Entropy of a five-state model with exclusions on the square lattice

Each site of the infinite square lattice is in one of the states a, b, c, d, e. Nearest neighbours may not form the pairs be, cc, cd, ce, dd, de or ee, in either order. All allowed configurations have weight 1. Bound κ = lim Z^(1/N), where Z sums these weights on a rectangle of N sites with free boundaries. The entropy per site is ln κ.

Bounds are rounded outwards (lower ones down, upper ones up). Gaps and percentages come from the printed numbers.

Let λₙ and μₙ be the growth factors of Z per row on an open strip and on a cylinder, with rows of n sites. Building Z column by column instead uses a matrix S that is symmetric, because the weights are mirror symmetric. Rayleigh's principle for S, with half of a strip as trial vector, gives κ^(n−m) ≥ λₙ/λₘ for odd m < n, and tr Sⁿ gives κⁿ ≤ μₙ for even n (Calkin–Wilf).

Each growth factor is the top eigenvalue of a transfer matrix T. Rows equivalent under spatial symmetry or exchanging c with d form one class. Entry (i, j) sums the weights of all rows of class j that can follow one of class i. Rows that are forbidden, or that nothing can follow, are left out.

Strip of 1, on a, b, c, e: T = [1 1 2 1; 1 1 2 0; 1 1 0 0; 1 0 0 0] has the characteristic factor x⁴ − 2x³ − 5x² + x + 2, so λ₁ ≈ 3.3502.
Strip of 2, on aa, ab, ac, ae, bb, bc: T = [1 2 4 2 1 4; 1 2 4 1 1 4; 1 2 2 1 1 2; 1 1 2 1 0 0; 1 2 4 0 1 4; 1 2 2 0 1 2] maps (59, 57, 41, 22, 55, 39) to (592, 570, 410, 220, 548, 388), so 388/39 ≤ λ₂ ≤ 592/59. Numerically, λ₂ ≈ 9.9887. Closing it changes nothing, so μ₂ = λ₂.
Cylinder of 3, on aaa, aab, aac, aae, abb, abc, bbb, bbc: T = [1 3 6 3 3 12 1 6; 1 3 6 2 3 12 1 6; 1 3 4 2 3 8 1 4; 1 2 4 2 1 4 0 0; 1 3 6 1 3 12 1 6; 1 3 4 1 3 8 1 4; 1 3 6 0 3 12 1 6; 1 3 4 0 3 8 1 4] maps (5, 5, 4, 2, 5, 4, 5, 4) to (142, 140, 108, 56, 138, 106, 136, 104), so 104/4 ≤ μ₃ ≤ 142/5. Numerically, μ₃ ≈ 26.985.

Each eigenvalue lies between a Rayleigh quotient and the largest ratio (Tv)ᵢ/vᵢ of a positive vector (Collatz–Wielandt), and what follows uses those enclosures unrounded, or the exact values. The table takes the best m, and gives the least gap so far in ln κ over the entropy, Δ ≈ 1.11 per site. The time at n = 5 includes finding μ₅.
n | m | κ ≥ | κ ≤ | gap/Δ | time
2 | 1 | 2.9815 | 3.1605 | 5.3% | <0.01 s
3 | 1 | 3.0060 | – | 4.5% | <0.01 s
4 | 3 | 3.0286 | 3.0380 | 0.28% | 0.01 s
5 | 3 | 3.0289 | – | 0.27% | 0.06 s
6 | 5 | 3.0292 | 3.0304 | 0.036% | 0.4 s
7 | 5 | 3.0292 | – | 0.036% | 0.4 s
8 | 7 | 3.02926 | 3.02944 | 0.0054% | 13 s

Parity matters here: λ₃/λ₂ = 3.0308 exceeds κ and μ₃^(1/3) = 2.999 is below κ.

Altogether 1.108318 ≤ ln κ ≤ 1.108378. Averaging each interaction independently, like Pauling, gives κ ≈ 5 × (14/25)² = 1.5680, whose logarithm lies 59% of Δ below the lower bound.